Laser alignment of 2,6-dimethylpyrazine at 5 GW/cm²

Treat 2,6-dimethylpyrazine (SMILES Cc1cncc(C)n1) as a rigid rotor with polarizabilities 16.85, 13.1 and 8.18 Å³ along its principal axes of inertia a, b and c (B3LYP/def2-SVPD), in a linearly polarized, nonresonant laser. With no angular momentum about the polarization, a state is a function of the polarization's direction n = (x, y, z) in that frame. In GHz, with L = −i n×∇ on the unit sphere, rounded rotational constants, a coupling of 0.3163 per Å³·GW/cm² and an isotropic shift dropped,

H = 3.62 L_x² + 1.91 L_y² + 1.27 L_z² − 13.7x² − 7.8y².

Ignoring nuclear spin, bound the ground level E, the distance δ to the lowest level that is odd under n → −n, and the alignment ⟨x²⟩. All claims are about this model, not about experiment.

Bounds, including derived ones, are rounded outwards (lower ones down, upper ones up). Percentages come from the printed numbers.

Write X = x², Y = y² and Z = z², so that X + Y + Z = 1. Since ‖(iL_x − w·yz)ψ‖² ≥ 0, L_x² ≥ w(Z − Y) − w²YZ for any real w, and cyclically for the other axes. The choices w = (−0.49, 1.932, −1.543) give

3.62 L_x² ≥ −1.7738(Z − Y) − 0.869162YZ,
1.91 L_y² ≥ 3.69012(X − Z) − 7.12931184ZX,
1.27 L_z² ≥ −1.95961(Y − X) − 3.02367823XY,

so H ≥ U ≈ −8.0503X − 7.9858Y − 5.4639Z − 0.8692YZ − 7.1293ZX − 3.0237XY. A quadratic on a triangle is lowest at a corner, or at a stationary point of an edge or of the inside. The corners give −8.0503, −7.9858 and −5.4639, and the stationary points −8.7740 at (0.681, 0, 0.319), −8.7743 at (0.511, 0.489, 0) and −8.7743 at (0.511, 0.488, 0.001). Hence E ≥ −8.775, where the potential alone gives −13.7.

The table shows what each square is worth, with the other w's optimized again. If the w's add to zero, U is the local energy of the exponential of a quadratic form, as in Barta's method. Slack is the distance to the best upper bound below, −8.240775799, relative to the zero-point energy 5.46.

choice | bound | slack
all three free | −8.775 | 9.8%
sum zero: (−0.451, 1.95, −1.499) | −8.785 | 10%
without 3.62 L_x² | −9.019 | 14%
without 1.91 L_y² | −10.41 | 40%
without 1.27 L_z² | −9.60 | 25%

Here the third free parameter gains almost nothing over Barta's form.

From above, a constant has energy −21.5/3, so E ≤ −7.166, too high by 20% of the zero-point energy. To converge, keep the spherical harmonics of one parity up to degree J (Ritz's upper bound), and among the rest replace the potential by −13.7. That lowers H and leaves only degree J + 2 coupled, while higher degrees lie above 1.27(J + 4)(J + 5) − 13.7.

J (even, odd) | E | odd level | δ | time
0, 1 | [−9.1, −7.1] | [−7.16, −6.59] | [−0.1, 2.6] | 10 ms
2, 3 | [−8.246, −8.218] | [−7.0085, −7.0047] | [1.209, 1.242] | 10 ms
4, 5 | [−8.240782, −8.240704] | [−7.0080069, −7.0080009] | [1.23269, 1.23279] | 10 ms
6, 7 | [−8.240775868, −8.240775799] | [−7.0080064601, −7.0080064563] | [1.23276, 1.23277] | 20 ms

This passes the three squares at J = 2. Without the laser δ would be 3.18, so it is now 0.39 of that. E is concave in the coefficient 13.7 of −x², with slope −⟨x²⟩. It is at least −8.18791 at 13.6 and −8.29387 at 13.8, and at most −8.24077 midway. So (−8.18791 + 8.24077)/0.1 ≤ ⟨x²⟩ ≤ (−8.24077 + 8.29387)/0.1, and the a axis of 2,6-dimethylpyrazine has 0.5286 ≤ ⟨x²⟩ ≤ 0.5310. The last Ritz state has means (0.53, 0.258, 0.212) for (X, Y, Z), uncertified.

Gaps and ratios use the printed bounds unless stated. Intermediate decimals and uncertified values are each rounded from full precision.